The three lowest ³P° levels of O⁶⁺, with the repulsion screened at κ = 4

Two electrons move in continuous space around a fixed nucleus of charge 8. In atomic units,
H = p₁²/2 + p₂²/2 − 8/r₁ − 8/r₂ + exp(−4r₁₂)/r₁₂.
The ³P° sector has L = 1, odd parity and antisymmetry in the positions of 1 and 2. Its continuum starts at E∞ = −32, the 1s energy of O⁷⁺. Enclose its lowest levels E₁ ≤ E₂ ≤ E₃, relative to the binding energies Bₖ = E∞ − Eₖ, taking the bound on E₄ from a homotopy.

Bounds and the final ranges are rounded outwards (lower ends down, upper ends up), but Ritz values along the path to the nearest. Gaps, shortfalls and margins come from the printed numbers, unless stated otherwise.

The start. Dropping exp(−4r₁₂)/r₁₂ leaves the hydrogenic H(0), whose lowest ³P° levels are at least −40.000 (1s2p), −35.556 (1s3p), −34.000 (1s4p), −33.280 (1s5p), −32.889 (1s6p), −32.654 (1s7p), −32.500 (1s8p), −32.396 (1s9p) and −32.320 (1s10p).

The homotopy. H(t) = H(0) + t × exp(−4r₁₂)/r₁₂ increases with t, so a lower bound on a level holds for all later t. Each step picks a t at which level j is still under the known bound ρ on level j + 1, and bounds level j by Temple's inequality, Eⱼ ≥ ⟨H⟩ − σ²/(ρ − ⟨H⟩), for a function of 161 terms with variance σ². It starts from H(0)'s level 5, and rounds each bound down:
t | known | ⟨H(t)⟩ | σ² | new
1 | E₅ ≥ −32.889 | −33.2664 | 4.54e-5 | E₄ ≥ −33.267
So the index falls from 5 to 4, and that level's Ritz value at t = 1 is −33.266.

The lowest Ritz values along the path, in the homotopy's space of 161 terms:
t | E₁ | E₂ | E₃ | E₄
0 | −40.000 | −35.556 | −34.000 | −33.280
0.25 | −39.927 | −35.538 | −33.993 | −33.277
0.5 | −39.856 | −35.522 | −33.986 | −33.273
0.75 | −39.786 | −35.505 | −33.980 | −33.270
1 | −39.717 | −35.488 | −33.973 | −33.266

Temple and Lehmann. Take the bound on E₄ as ρ = −33.267. No level lies between E₃ and ρ, so (H − E₃)(H + 33.267) ≥ 0. Any ψ with ⟨H⟩ < −33.267 and variance σ² then gives E₃ ≥ ⟨H⟩ − σ²/(−33.267 − ⟨H⟩). Temple's bound uses the third Rayleigh–Ritz function, and Lehmann's the function that maximizes the right-hand side, among
ψ = [w₂P(Ω) + w₁P(Ω − 2)] exp(−8r₁ − 2.3r₂) + w₂P(Ω − 2) exp(−12r₁ − 12r₂) − (1 ↔ 2),
where wⱼ = xⱼ + iyⱼ, and each P(n) is any polynomial of degree n in r₁, r₂, r₁₂ (absent for n < 0). The table gives the Ritz upper bound, that function's variance, the two lower bounds, and the gap from Lehmann to Ritz.
Ω | terms | Ritz | σ² | Temple | Lehmann | gap/B₃ | seconds
1 | 4 | −5.2 | 487 | – | – | – | 0.04
2 | 12 | −33.82 | 2.17 | −37.8 | −35.1 | 0.65 | 0.1
3 | 28 | −33.968 | 0.102 | −34.12 | −33.985 | 0.0086 | 0.2
4 | 55 | −33.9728 | 0.0112 | −33.989 | −33.9749 | 0.0011 | 0.5
5 | 96 | −33.97302 | 3.28e-4 | −33.97349 | −33.97328 | 1.3e-4 | 1
6 | 154 | −33.973022 | 5.87e-5 | −33.973106 | −33.973057 | 1.8e-5 | 3
Up to Ω = 1 the Ritz value exceeds −33.267, so no lower bound is given. At Ω = 2, by the unrounded values, Lehmann gives up about 0.0054 in ⟨H⟩ to cut σ² from 2.17 to 0.657. Interval arithmetic certifies −33.973057 ≤ E₃ ≤ −33.973022, and the upper bound gives the scale B₃ ≈ 1.973.

A certificate of 10 terms:
ψ = (1 − 1.46r₂ + 0.032r₁₂ − 0.246r₂² − 0.0232r₁₂² + 0.407r₂³ + 0.00708r₂r₁₂²) w₂ exp(−8r₁ − 2.3r₂) + (−0.00266) w₁ exp(−8r₁ − 2.3r₂) + (−0.337r₂ + 0.402r₁₂) w₂ exp(−12r₁ − 12r₂) − (1 ↔ 2)
has ⟨H⟩ ≈ −33.9645 and σ² ≈ 0.0161. Subtracting 0.0161/0.6975 gives E₃ ≥ −33.988, which is 0.0076 B₃ short of the upper bound. Refitting without each term in turn, with unrounded coefficients, multiplies the shortfall by 41, 17, 1.4, 2.0, 1.3, 69, 1.2, 1.1, 1.2, 1.6.

What mattered for E₃. With the space at Ω = 5 restricted in one way at a time, the unrounded bounds lie this far from the unrounded Ritz value at Ω = 6, in units of B₃:
restriction | terms | Ritz above | Lehmann below
full space | 96 | 1.0e-6 | 1.3e-4
without exp(−12r₁ − 12r₂) | 76 | 8.8e-6 | 0.0015
no r₁₂ in P | 41 | 3.8e-5 | 0.0068
even powers of r₁₂ in P | 60 | 1.3e-5 | 0.0045
P linear in r₁₂ | 68 | 2.8e-6 | 8.6e-4
P quadratic in r₁₂ | 84 | 1.2e-6 | 2.0e-4
only the factor w₂ | 76 | 1.3e-6 | 1.5e-4

Level 2. The lower bound on E₃, rounded down, now serves as ρ = −33.98, with
ψ = [w₂P(Ω) + w₁P(Ω − 2)] exp(−8r₁ − 3r₂) + w₂P(Ω − 2) exp(−12r₁ − 12r₂) − (1 ↔ 2).
Ω | terms | Ritz | σ² | Temple | Lehmann | gap/B₂ | seconds
1 | 4 | −35.33 | 1.17 | −36.20 | −36.17 | 0.24 | 0.04
2 | 12 | −35.4857 | 0.0676 | −35.531 | −35.505 | 0.0055 | 0.1
3 | 28 | −35.4881 | 0.0130 | −35.4968 | −35.4922 | 0.0012 | 0.2
4 | 55 | −35.48825 | 0.00185 | −35.4895 | −35.48908 | 2.4e-4 | 0.5
5 | 96 | −35.488259 | 3.04e-4 | −35.48847 | −35.48839 | 3.8e-5 | 1
6 | 154 | −35.4882605 | 3.90e-5 | −35.488287 | −35.488277 | 4.7e-6 | 3
So −35.488277 ≤ E₂ ≤ −35.4882605, and the upper bound gives the scale B₂ ≈ 3.488.

A certificate of 9 terms:
ψ = (1 − 0.84r₂ + 0.088r₁₂ − 0.61r₂² − 0.072r₁₂² − 0.11r₂²r₁₂ + 0.082r₂r₁₂²) w₂ exp(−8r₁ − 3r₂) + (−0.24r₂ + 0.23r₁₂) w₂ exp(−12r₁ − 12r₂) − (1 ↔ 2)
has ⟨H⟩ ≈ −35.48562 and σ² ≈ 0.0147. Subtracting 0.0147/1.50562 gives E₂ ≥ −35.4954, which is 0.0020 B₂ short of the upper bound. Refitted without each term in turn, the shortfall grows by factors of 140, 21, 2.7, 11, 2.0, 1.5, 1.6, 1.2, 1.3.

Where the slack in E₂ is. By quadrature, each range of the larger distance holds these shares of the Ritz function's probability and variance:
max(r₁, r₂) | probability at Ω = 5 | σ² at Ω = 2 | σ² at Ω = 5
below 0.06 | < 0.1% | 4.3% | 1.3%
0.06 to 0.3 | 2.4% | 57.2% | 41.2%
0.3 to 2 | 74.4% | 34.0% | 53.9%
2 to 4 | 23.2% | 4.4% | 3.3%
above 4 | < 0.1% | 0.1% | 0.3%

Level 1. The lower bound on E₂, rounded down, now serves as ρ = −35.49, with
ψ = [w₂P(Ω) + w₁P(Ω − 2)] exp(−8r₁ − 5.9r₂) + w₂P(Ω − 2) exp(−12r₁ − 12r₂) − (1 ↔ 2).
Ω | terms | Ritz | σ² | Temple | Lehmann | gap/B₁ | seconds
0 | 1 | −37.6 | 47.8 | −61 | −61 | 3.0 | 0.01
1 | 4 | −39.47 | 7.19 | −41.3 | −40.14 | 0.087 | 0.02
2 | 12 | −39.700 | 1.475 | −40.06 | −39.735 | 0.0045 | 0.09
3 | 28 | −39.7163 | 0.121 | −39.745 | −39.7182 | 2.5e-4 | 0.1
4 | 55 | −39.717161 | 0.00552 | −39.7185 | −39.717260 | 1.3e-5 | 0.5
5 | 96 | −39.71718747 | 2.814e-4 | −39.717255 | −39.717201 | 1.8e-6 | 1
At Ω = 2, by the unrounded values, Lehmann gives up about 0.035 in ⟨H⟩ to cut σ² from 1.475 to 0.291. So −39.717201 ≤ E₁ ≤ −39.71718747, and the upper bound gives the scale B₁ ≈ 7.717.

A certificate of 8 terms:
ψ = (1 + 3.1r₂ + 0.14r₁ + 0.27r₁₂ − 0.14r₁₂² + 4.3r₂³) w₂ exp(−8r₁ − 5.9r₂) + (0.27r₁) w₁ exp(−8r₁ − 5.9r₂) + (0.1) w₂ exp(−12r₁ − 12r₂) − (1 ↔ 2)
has ⟨H⟩ ≈ −39.71264 and σ² ≈ 0.0593. Subtracting 0.0593/4.22264 gives E₁ ≥ −39.7267, which is 0.0012 B₁ short of the upper bound. Refitted without each term in turn, the shortfall grows by factors of 87, 35, 1.5, 3.1, 1.4, 20, 1.4, 1.5.

Uncertified moments of three trial functions for E₁, where a cusp is the mean logarithmic slope of ψ at contact:
function | Ritz, Ω = 2 | Lehmann, Ω = 2 | Ritz, Ω = 5
⟨r₁⟩ = ⟨r₂⟩ | 0.4096 | 0.3919 | 0.4175
⟨r₁₂⟩ | 0.6784 | 0.6464 | 0.6936
⟨1/r₁₂⟩ | 1.770 | 1.848 | 1.749
cusp in r₁ (Kato's value: −8) | −8.031 | −8.001 | −8.000

What the starting level buys:
start at t = 0 | steps in t | E₄ ≥ | margin over E₃'s upper bound, in B₃
E₄ ≥ −33.28 | none | −33.28 | 0.35
E₅ ≥ −32.889 | 1 | −33.267 | 0.36
E₆ ≥ −32.654 | 1, 1 | −33.267 | 0.36
E₇ ≥ −32.5 | 1, 1, 1 | −33.267 | 0.36
E₈ ≥ −32.396 | 1, 1, 1, 1 | −33.267 | 0.36
E₉ ≥ −32.32 | 1, 1, 1, 1, 1 | −33.267 | 0.36

What follows. One unit of energy is about 27.211 eV, and the approximate values come from the lower ends. The last 2 columns show how far each lower bound falls short of the best upper one, divided by that level's scale.
k | Bₖ | ≈ Bₖ in eV | H(0) | Lehmann
1 | 7.71718747 to 7.71720100 | 210 | 0.037 | 1.8e-6
2 | 3.4882605 to 3.4882770 | 94.9 | 0.019 | 4.7e-6
3 | 1.973022 to 1.973057 | 53.7 | 0.014 | 1.8e-5
The fourth ³P° level is bound by at most 1.3.